Ground-state phase diagram of the 3-state Potts model on the chain

The infinite chain has a site at every integer x, and R is the distance between two sites. Each site has one of 3 colours s, and H = Σ J δ(sᵢ, sⱼ), counting each pair once, with couplings labelled by symmetry class.

class | R² | example | pairs per site
1 | 1 | 0 to 1 | 1
3 | 9 | 0 to 3 | 1
4 | 16 | −3 to 1 | 1

Bound the ground-state energy per site, E₀, for all real J₁, J₃ and J₄.

With spatial averages P = ⟨δ(sᵢ, sⱼ)⟩, the energy per site is E = J₁P₁ + J₃P₃ + J₄P₄. An inequality that holds in every state of a small cluster can be averaged over all the cluster's symmetry images. That makes it a linear constraint on these moments in any configuration, periodic or not. Below, a, b, c, … are the values on a cluster's sites, in order, and brackets give the classes of their pairs.

On the straight row a at −3, b at 0, c at 1 [bc in class 1; ab in 3; ac in 4], weights 1, −1, 1 give ⟨Σ N²⟩ = 3 − 2P₁ − 2P₃ + 2P₄ ≥ 1, or L₁ = 1 − P₁ − P₃ + P₄ ≥ 0. Here N is the total weight of the sites of one colour, and 3 integers with a given sum have the least Σ N² when as equal as possible.
On the sites of L₁, weights 1, 1, −1 give ⟨Σ N²⟩ = 3 − 2P₁ + 2P₃ − 2P₄ ≥ 1, or L₂ = 1 − P₁ + P₃ − P₄ ≥ 0.
On the sites of L₁, weights −1, 1, 1 give ⟨Σ N²⟩ = 3 + 2P₁ − 2P₃ − 2P₄ ≥ 1, or L₃ = 1 + P₁ − P₃ − P₄ ≥ 0.
On the straight row a at 2, b at 1, c at 0, d at −1 [ab, bc, cd in 1; da in 3], one of a = b, b = c, c = d, d ≠ a must fail. Their failure rates obey 3(1 − P₁) + (P₃) ≥ 1, or L₄ = 2 − 3P₁ + P₃ ≥ 0.
On the straight row a at −2, b at −1, c at 0, d at 1, e at 2, f at 3, g at 4, with [ab] for δ(a, b), add these lines, whose means follow the arrows:
  4([bc] + [ef]) + 2([ab] + [fg]) + [cd] + [de] → 14P₁
  6([be] + [cf]) + 2([ad] + [dg]) → 16P₃
  6[bf] + 3([ae] + [cg]) → 12P₄
  2[ce] − ([ac] + [eg]) → 0, in a further class 2, with R² = 4
Over 3⁷ states the least sum is 4, so L₅ = −2 + 7P₁ + 8P₃ + 6P₄ ≥ 0.

These, with the obvious P₁ ≥ 0, P₃ ≥ 0 and P₄ ≥ 0, enclose a polytope with 9 vertices. As E is linear, its least value at a vertex bounds E₀ from below.

vertex | k with Lₖ = 0 | P₁ | P₃ | P₄ | E
I | 1, 2, 3, 4 | 1 | 1 | 1 | J₁ + J₃ + J₄
II | 2, 3 | 0 | 0 | 1 | J₄
III | 1, 3 | 0 | 1 | 0 | J₃
IV | 2, 4 | 2/3 | 0 | 1/3 | (2J₁ + J₄)/3
V | 5 | 2/7 | 0 | 0 | 2J₁/7
VI | 1, 4 | 3/4 | 1/4 | 0 | (3J₁ + J₃)/4
VII | 4 | 2/3 | 0 | 0 | 2J₁/3
VIII | 5 | 0 | 0 | 1/3 | J₄/3
IX | 5 | 0 | 1/4 | 0 | J₃/4

Periodic structures realize these:
I: colour 1 everywhere.
II: colour 1 where x ≡ 0 mod 2; otherwise colour 2 (2-site cell).
III: colour 1 where x ≡ 0 mod 3; colour 2 for 1; otherwise colour 3 (3-site cell).
IV: colour 1 where x ≡ 0, 1, 2 mod 6; otherwise colour 2 (6-site cell).
V: colour 1 where x ≡ 0, 2 mod 7; colour 2 for 1, 6; otherwise colour 3 (7-site cell).
VI: colour 1 where x ≡ 0, 1, 2, 3 mod 8; otherwise colour 2 (8-site cell).
VII: colour 1 where x ≡ 0, 1, 2 mod 9; colour 2 for 3, 4, 5; otherwise colour 3 (9-site cell).
VIII: colour 1 where x ≡ 0, 2, 4 mod 9; colour 2 for 3, 5, 7; otherwise colour 3 (9-site cell).
IX: colour 1 where x ≡ 0, 2, 5, 7 mod 12; colour 2 for 4, 6, 9, 11; otherwise colour 3 (12-site cell).

As all 9 are realized, the bound is always exact. A realized vertex is a ground state wherever no adjacent vertex (in brackets) is lower, for example:
III: J₁ + J₄ ≥ 0 (I), J₄ ≥ J₃ (II), J₁ ≥ J₃ (VI), J₃ ≤ 0 (IX).
IV: J₁ + 3J₃ + 2J₄ ≥ 0 (I), J₄ ≥ J₁ (II), J₄ ≤ 0 (VII).
V: J₁ ≥ 0 (VII), 7J₄ ≥ 6J₁ (VIII), 7J₃ ≥ 8J₁ (IX).
VI: J₁ + 3J₃ + 4J₄ ≥ 0 (I), J₃ ≥ J₁ (III), J₁ + 3J₃ ≤ 0 (VII).
VII: J₄ ≥ 0 (IV), J₁ ≤ 0 (V), J₁ + 3J₃ ≥ 0 (VI).
VIII: J₄ ≥ 0 (II), 6J₁ ≥ 7J₄ (V), 3J₃ ≥ 4J₄ (IX).
IX: J₃ ≥ 0 (III), 8J₁ ≥ 7J₃ (V), 4J₄ ≥ 3J₃ (VIII).

The last table starts from the box in which each moment has its own range, and admits the Lₖ by cluster size. It counts the region's vertices and those that a structure realizes. The searches whose results were kept took 0.05 s, with candidate clusters and inequalities already listed.

inequalities | vertices | realized | relative volume
none | 8 | 3 | 2.16
up to 3 sites | 5 | 3 | 1.08
up to 4 sites | 7 | 6 | 1.01
up to 7 sites | 9 | 9 | 1.00